An exciton in a square quantum well

An electron and a hole with m_h/m_e = 4 lie between hard walls at z = 0 and 0.125. With p their relative momentum in the plane and r their distance, H = ½p² − 0.4∂²/∂z_e² − 0.1∂²/∂z_h² − 1/r, in effective atomic units. In the continuum, enclose E, the third level with L_z = 0 that is even about the midplane, measured from 32π².

Bounds are rounded outwards (lower ones down, upper ones up), with the costs Δ rounded down, and θ and the lowest K up. Percentages come from the printed bounds, and the one after “at most” is rounded up.

With ρ the distance in the plane, 1/r ≤ 1/ρ gives the two-dimensional level n = 5/2, E ≥ −2/25.

Subband n is sin(nπz/0.125). The next six pairs of electron and hole subbands of even parity, (1, 3), (2, 2), (1, 5), (2, 4), (3, 1) and (3, 3), cost 8/5, 3, 24/5, 27/5, 32/5 and 8 times 32π² more than the lowest, or at least Δ = 505, 947, 1515, 1705, 2021 and 2526. Hydrogen's ground state gives ⟨1/r⟩ ≤ √(2⟨K⟩) for the whole kinetic energy K. The ratio of that bound to K's excess over the threshold falls as K grows. So in the higher subbands it is greatest at their lowest K, about 822, where it's √1644/505 ≤ θ = 0.081. So 0.919Δ is left after the attraction. Let V(ρ) be the elements of 1/r from the lowest subband, with V₁ the diagonal one. Keeping that subband alone, the planar well of depth V₁ bounds E from above. Completing a square with each higher subband's remaining cost gives the deeper well W = V₁ + ΣV²/(0.919Δ), which bounds it from below. The table shows three of the V. Its W sums five, unrounded, and charges the rest of the variance to the sixth Δ.
ρ | 1/ρ | V₁ | V to (1, 3) | V to (2, 2) | V to (1, 5) | variance of 1/r | W | 1/ρ + 0.0001
0.005 | 200 | 64.1 | −13 | 26 | −0.28 | 2600 | 66.1 | 200
0.01 | 100 | 48.2 | −8.4 | 16 | −0.26 | 700 | 48.8 | 100
0.03 | 33.3 | 25.7 | −2.5 | 4.5 | −0.18 | 38 | 25.7 | 33.3
0.08 | 12.5 | 11.7 | −0.38 | 0.66 | −0.051 | 0.74 | 11.7 | 12.5
0.2 | 5.00 | 4.94 | −0.034 | 0.058 | −0.0059 | 0.0058 | 4.94 | 5.00
0.6 | 1.67 | 1.66 | −0.0014 | 0.0023 | −2.5e-4 | 9.3e-6 | 1.66 | 1.67
1 | 1.00 | 0.999 | −3.0e-4 | 5.1e-4 | −5.5e-5 | 4.4e-7 | 0.999 | 1.00
4 | 0.250 | 0.250 | −4.6e-6 | 7.9e-6 | −8.6e-7 | 1.1e-10 | 0.250 | 0.250
10 | 0.100 | 0.100 | −3.0e-7 | 5.1e-7 | −5.5e-8 | 4.4e-13 | 0.100 | 0.100
20 | 0.0500 | 0.0500 | −3.7e-8 | 6.3e-8 | −6.9e-9 | <1e-13 | 0.0500 | 0.0501
The last column is proved to exceed W, so E ≥ −0.0001 − 1²/(2·2.5²) ≥ −0.0801, which gains nothing. The mean squared separation along z is (1/64)·(1/6 − 1/π²) ≈ 0.001021, so far out V₁ ≈ 1/ρ − 5.11e-4/ρ³.

Fine staircases put V₁'s level between −0.0775794 and −0.0775413, so E ≤ −0.0775413. All the V² add up to the variance of 1/r in the lowest subband, so W's sum can stop after a few terms, with the remainder charged to the next Δ:
terms | next Δ | lower | gap/binding | seconds
0 | 505 | −0.0776297 | 0.11% | 0.7
1 | 947 | −0.0776081 | 0.086% | 0.7
2 | 1515 | −0.0776017 | 0.078% | 0.8
3 | 1705 | −0.0776005 | 0.076% | 0.8
5 | 2526 | −0.0775978 | 0.073% | 0.9
So one subband misses at most 0.073% of the binding energy, which is taken at the upper bound. The staircases' own error is 67% of the last gap.

The one-subband state has ⟨ρ⟩ ≈ 9.80 and ⟨V₁⟩ ≈ 0.153, and ⟨V²⟩/Δ is 0.0019/505 ≈ 3.8e-6 for (1, 3), 0.0065/947 ≈ 6.9e-6 for (2, 2), 5.1e-6/1515 ≈ 3.4e-9 for (1, 5), 6.4e-4/1705 ≈ 3.8e-7 for (2, 4) and 0.0019/2021 ≈ 9.4e-7 for (3, 1) (uncertified).

Scaling the width, with each E measured from its own subband:
width | θ | lower | upper | gap/binding
0.0375 | 0.025 | −0.0791522 | −0.0791220 | 0.038%
0.075 | 0.049 | −0.0784296 | −0.0783900 | 0.051%
0.1 | 0.065 | −0.0779981 | −0.0779508 | 0.061%
0.125 | 0.081 | −0.0775978 | −0.0775413 | 0.073%
0.15 | 0.097 | −0.0772237 | −0.0771568 | 0.087%